Finite-size gap criteria for an AKLT chain with uniaxial anisotropy

On an infinite chain with the spin-1 states |+⟩, |0⟩, |−⟩, Ω has amplitudes ⋯A(s₁)A(s₂)⋯, where
A(+) = [[0,3/2], [0,0]]
A(0) = [[1,0], [0,−1]]
A(−) = [[0,0], [−1,0]]
In H = Σhᵢ, each h projects 2 adjacent sites on the kernel of their density matrix in Ω. Bound the bulk gap Δ.

All bounds are rounded outwards (lower ones down, upper ones up). The percentage width comes from the printed bounds, as does the percentage after “at least”, which is rounded down.

The entries of A(s₁)A(s₂) give the 2-site states that occur in Ω:
(1,1): −(3/2)|+−⟩ + |00⟩
(1,2): −(3/2)|+0⟩ + (3/2)|0+⟩
(2,1): |0−⟩ − |−0⟩
(2,2): |00⟩ − (3/2)|−+⟩
They span 4 of 9 dimensions. Products of length 2 span all 2×2 matrices and 3 sites have exactly 4 zero-energy states. So on any longer stretch those differ only by their end indices, and Ω is the infinite chain's only one. The range of h is the orthogonal complement, spanned by these orthogonal vectors (squared norms in brackets):
φ₁ = |++⟩ (1)
φ₂ = |−−⟩ (1)
φ₃ = |+0⟩ + |0+⟩ (2)
φ₄ = 2|+−⟩ + 3|00⟩ + 2|−+⟩ (17)
φ₅ = |0−⟩ + |−0⟩ (2)

H² is H plus anticommutators, and only those of overlapping terms can be negative. Projectors obey {h₁,h₂} ≥ −c(h₁ + h₂), where c² is the largest eigenvalue x < 1 of h₁h₂. Its distinct blocks with such an x above 0, with the inner products of the unnormalized vectors:
φ₁|0⟩, φ₃|+⟩ against |0⟩φ₁, |+⟩φ₃: [[0,1], [1,1]]; (4x − 1)(x − 1) = 0; x = 1/4
φ₁|−⟩, φ₃|0⟩, φ₄|+⟩ against |−⟩φ₁, |0⟩φ₃, |+⟩φ₄: [[0,0,2], [0,1,3], [2,3,4]]; (289x − 16)(4x − 1)(x − 1) = 0; x = 1/4
φ₃|−⟩, φ₄|0⟩, φ₅|+⟩ against |−⟩φ₃, |0⟩φ₄, |+⟩φ₅: [[0,2,1], [2,9,2], [1,2,0]]; (1156x − 1)(4x − 1)(x − 1) = 0; x = 1/4
So c ≤ 1/2: H² ≥ (1 − 2c)H just fails.

Finite-size criteria. Let εₘ be the least nonzero level of m consecutive terms. Here ε₆ ≥ 0.3270, so for weights wⱼ the translates of (Σwⱼhⱼ)² sum to at least ε₆(Σwⱼ)²H/6, by Cauchy–Schwarz. That sum counts the products of terms n apart with weight qₙ = Σwⱼwⱼ₊ₙ. Compared with q₁H², it lacks only products of commuting terms, which are ≥ 0, and h² = h bounds its excess.
Knabe's flat weights: w = (1, 1, 1, 1, 1, 1), q = (6, 5, 4, 3, 2, 1), so 5H² + H ≥ (6²/6)·0.3270H, and Δ ≥ 0.1924.
Gosset and Mozgunov's j(m + 1 − j): w = (3, 5, 6, 6, 5, 3), q = (140, 126, 96, 61, 30, 9), so 126H² + 14H ≥ (28²/6)·0.3270H, and Δ ≥ 0.228.

The transfer map E(X) = ΣA(s)XA(s)ᵀ is [[4,9], [4,4]]/4 on X₁₁,X₂₂ and −1 on X₁₂ (likewise transposed). From (x + 1)²(2x + 1)(2x − 5) = 0 its top eigenvalue is λ = 5/2, with left eigenvector L = diag(2, 3) and right R = diag(3, 2). The next in modulus is −1, so the correlation length is 1.09.

Upper bound. Superpose, with phases zˣ = e^(ikx), the states in which site x has B in place of A, where B(+) = 0, B(0) = e₁₂, B(−) = e₁₁ in matrix units eᵢⱼ. A term of H feels only the copies with B under it, and each φ with N ≠ 0 contributes:
φ | N = ⟨φ|BA + zAB⟩ | tr(N†LNR)/‖φ‖²
φ₂ | −ze₂₁ | 9
φ₄ | 3ze₁₂ | 36/17
φ₅ | ze₁₁ − ze₂₂ | 6
The sum 291/17, over λ²tr(LR) = 75, is the energy per site: 97/425 at k = π. Copies 0,1,2,3 sites apart overlap by 1/3, −2/15, 4/75, −8/375, and the Fourier sum of all overlaps is the squared norm per site, 7/9. So Δ ≤ 0.294. The single mode Σₓe^(ikx)(Oₓ − ⟨O⟩)Ω with O = Sᶻ and k = π gives 232/425. Optimizing B on 1, 2, 3, 4, 5 sites (8, 24, 72, 216, 648 parameters, 2 s) gives Δ ≤ 0.293, 0.2816, 0.28111, 0.28106, 0.28106 at k = π.

The lower bounds from each length follow. A semidefinite program also finds a γ for which H² − γH splits into positive m-term pieces and positive distant products, so Δ ≥ γ.
m | largest matrix | εₘ ≥ | Knabe | Gosset–Mozgunov | unknowns in the program | γ | seconds
2 | 7 | 1/2 | none | none | 5 | none | 0.02
3 | 19 | 0.4067 | 0.110 | 0.148 | 59 | 0.243 | 0.07
4 | 51 | 0.3640 | 0.152 | 0.195 | 525 | 0.2768 | 0.2
5 | 141 | 0.3414 | 0.176 | 0.217 | 4407 | 0.28032 | 18
6 | 393 | 0.3270 | 0.1924 | 0.228 | – | not run | 0.3

So 0.28032 ≤ Δ ≤ 0.28106, a width of 0.26% of the upper bound. The level ε₆ exceeds Δ by at least 16%.

Multiplying A(0) by t and rebuilding h gives these brackets, from γ on 4 terms and B on 4 sites:
t | correlation length | Δ
1/3 | 6.74 | 0.0108 to 0.0110
1/2 | 2.97 | 0.0532 to 0.0536
1 | 1.09 | 0.276 to 0.282
2 | 3.14 | 0.0339 to 0.0482
3 | 6.49 | 0.00689 to 0.0118